Quantum Max Cut on a tree with 13 vertices

On 13 qubits, hᵢⱼ = (1 − SWAPᵢⱼ)/2 projects on a singlet. Bound the top eigenvalue λ of Σ hᵢⱼ over the 12 edges 1–2, 2–3, 2–11, 3–4, 4–5, 5–6, 5–8, 7–8, 9–10, 10–11, 11–12, 11–13.

Bounds are rounded outwards (lower ones down, upper ones up). Percentages come from the printed bounds, and the share of λ that the matching achieves is rounded down.

Any state's score bounds λ from below. A maximum cut, {1,3,5,7,9,11} | {2,4,6,8,10,12,13}, takes every edge, and scores 12/2 as a product state. Singlets on the matching 1–2, 3–4, 5–6, 7–8, 9–10, 11–13 leave 1/4 on the other edges, and score 6 + 6/4 = 7.5.

From above, a star of d edges has Σh ≤ (d+1)/2, so the positive parts of 2⟨h⟩ − 1 form a fractional matching. Its dual, yᵢ + yⱼ ≥ 1 with y = 1 on {1,3,5,7,9,11} (0 elsewhere), gives λ ≤ (12 + 6)/2 = 9.

Squares of Hermitian operators are nonnegative, and expand by h² = h and {hᵢⱼ, hᵢₖ} = (hᵢⱼ + hᵢₖ − hⱼₖ)/2.
  (10 − 7h₁,₂ − 4h₂,₃ − 3h₂,₁₁)² = 100 − 66.5h₁,₂ − 44h₂,₃ − 34.5h₂,₁₁ − 14h₁,₃ − 10.5h₁,₁₁ − 6h₃,₁₁, weight 14
  (5 − 2h₂,₃ − 4h₃,₄)² = 25 − 12h₂,₃ − 20h₃,₄ − 4h₂,₄, weight 26
  (6 − 5h₃,₄ − 3h₄,₅)² = 36 − 27.5h₃,₄ − 19.5h₄,₅ − 7.5h₃,₅, weight 15
  (7 − 3h₄,₅ − 5h₅,₆ − 2h₅,₈)² = 49 − 22.5h₄,₅ − 32.5h₅,₆ − 16h₅,₈ − 7.5h₄,₆ − 3h₄,₈ − 5h₆,₈, weight 28
  (8 − 3h₅,₈ − 7h₇,₈)² = 64 − 28.5h₅,₈ − 52.5h₇,₈ − 10.5h₅,₇, weight 17
  (8 − 7h₉,₁₀ − 3h₁₀,₁₁)² = 64 − 52.5h₉,₁₀ − 28.5h₁₀,₁₁ − 10.5h₉,₁₁, weight 17
  (9 − 2(h₂,₁₁ + h₁₀,₁₁) − 5(h₁₁,₁₂ + h₁₁,₁₃))² = 81 − 20(h₂,₁₁ + h₁₀,₁₁) − 42.5(h₁₁,₁₂ + h₁₁,₁₃) − 2h₂,₁₀ − 5(h₂,₁₂ + h₂,₁₃ + h₁₀,₁₂ + h₁₀,₁₃) − 12.5h₁₂,₁₃, weight 22
The weighted sum is ≥ 0, with constant 14×100 + 26×25 + 15×36 + 28×49 + 17×64 + 17×64 + 22×81 = 7920. Dropping non-edges, each coefficient of −h should reach 932:
  1–2: 14×66.5 = 931, short by 1
  2–3: 14×44 + 26×12 = 928, short by 4
  2–11: 14×34.5 + 22×20 = 923, short by 9
  3–4: 26×20 + 15×27.5 = 932.5
  4–5: 15×19.5 + 28×22.5 = 922.5, short by 9.5
  5–6: 28×32.5 = 910, short by 22
  5–8: 28×16 + 17×28.5 = 932.5
  7–8: 17×52.5 = 892.5, short by 39.5
  9–10: 17×52.5 = 892.5, short by 39.5
  10–11: 17×28.5 + 22×20 = 924.5, short by 7.5
  11–12, 11–13: 22×42.5 = 935
Since h ≤ 1, λ ≤ (7920 + 132)/932 < 8.6395.

Diagonalization certifies 8.3014 ≤ λ ≤ 8.3015. Measured from the lower end, the stars are 8.4% off and these squares 4.1%. At level k of a hierarchy, a semidefinite program finds the best sum of squares of degree-k polynomials in Paulis or swaps:
  Pauli level 1 (67 moments): λ ≤ 12.0001, 45% off
  swap level 1 (1662 moments, 1 s): λ ≤ 8.3396, 0.46% off
  Pauli level 2 (1662 moments, 2 s): λ ≤ 8.3117, 0.12% off

Uncertified ⟨h⟩ at swap level 1 (in brackets, the top eigenstate), for one edge of each symmetry class: 0.85 (0.87) on 1–2, 0.54 (0.51) on 2–3, 0.47 (0.45) on 2–11, 0.86 (0.86) on 3–4, 0.54 (0.51) on 4–5, 0.85 (0.87) on 5–6, 0.49 (0.48) on 5–8, 0.93 (0.94) on 7–8, 0.94 (0.94) on 9–10, 0.47 (0.46) on 10–11, 0.70 (0.70) on 11–12. The relaxation puts 4.010 on the 10 pairs within {4…8}, where a total spin ≥ 1/2 allows (5 − 1)(5 + 3)/8 = 4. That constraint alone gives 8.3382, closing 4% of the gap.

By the printed squares alone, the matching achieves 7.5/8.6395 ≥ 86.8% of λ.